Anticommutation bounds for the Kitaev model in a field on an 11-site fragment of the square lattice

With Pauli matrices X, Y, Z on 11 sites, H is the sum of
XᵢXⱼ on i–j = 2–3, 4–5, 7–8, 9–10
YᵢYⱼ on i–j = 2–5, 3–6, 4–8, 10–11
3ZᵢZⱼ on i–j = 1–3, 5–6, 7–10, 8–11
−Zᵢ on every site
Bound its lowest eigenvalue E₀.

Bounds, including those on the stars' eigenvalues, are rounded outwards (lower ones down, upper ones up). Percentages come from the printed bounds.

The 23 terms alone give E₀ ≥ −19×1 − 4×3 = −31. If strings P anticommute in pairs, (Σ cP)² = Σ c². Split H into such groups, and add up their minima:
  X₂X₃ + Y₃Y₆ + 3Z₁Z₃ ≥ −√11
  X₄X₅ + Y₂Y₅ + 3Z₅Z₆ ≥ −√11
  X₇X₈ + Y₄Y₈ + 3Z₈Z₁₁ ≥ −√11
  X₉X₁₀ + Y₁₀Y₁₁ + 3Z₇Z₁₀ ≥ −√11
  the 11 terms left, one by one, ≥ −11
So E₀ ≥ −4×√11 − 11×1 ≥ −24.267.

Or split H into stars, each with the field on a site and half of each of its bonds. Their lowest eigenvalues are at least −2.5 for {1}, −1.225 for {2,4}, −2.599 for {3,5,8,10}, −2.55 for {6,7,11} and −1.119 for {9}, so E₀ ≥ −24.115.

From above, take a stabilizer state with Z₁ = Z₂ = Z₄ = Z₅ = Z₇ = Z₈ = Z₉ = +1 and Z₁Z₃ = Z₅Z₆ = Z₇Z₁₀ = Z₈Z₁₁ = −1. Then Z₃ = Z₁Z₃·Z₁ = −1 (frustrated), Z₆ = Z₅Z₆·Z₅ = −1 (frustrated), Z₁₀ = Z₇Z₁₀·Z₇ = −1 (frustrated) and Z₁₁ = Z₈Z₁₁·Z₈ = −1 (frustrated). The other 8 terms average 0, as each anticommutes with one of these (X₂X₃ with Z₂, X₄X₅ with Z₄, X₇X₈ with Z₇, X₉X₁₀ with Z₉, Y₂Y₅ with Z₂, Y₃Y₆ with Z₁Z₃, Y₄Y₈ with Z₄, Y₁₀Y₁₁ with Z₇Z₁₀). So E₀ ≤ −4×3 − 7×1 + 4×1 = −15.

A Lanczos vector on 2048 states certifies E₀ ≤ −16.18384. Relative to that upper bound, the groups are 50% off, the stars 49% and the stabilizer state 7.3%. A moment bound minimizes ⟨H⟩ requiring only ⟨O†O⟩ ≥ 0, for O in the span of 1 and:
  the 33 single Paulis (114 moments after symmetry): E₀ ≥ −20.974, 30% off
  the 23 terms, knowing only which anticommute (Lovász): E₀ ≥ −23.786, 47% off
  the terms, with their true products (231 moments): E₀ ≥ −16.466, 1.7% off
  + all strings on a site or bond (1054 moments, 0.6 s): E₀ ≥ −16.1883, 0.028% off
  + products of touching terms (1334 moments, 1 s): E₀ ≥ −16.18450, 0.0041% off

Uncertified means of each type of term:
term | Lovász | last relaxation | a ground state
XX | −0.193 | −0.297 | −0.296
YY | −0.193 | −0.275 | −0.274
ZZ | −0.962 | −0.905 | −0.905
Z | 0.972 | 0.276 | 0.276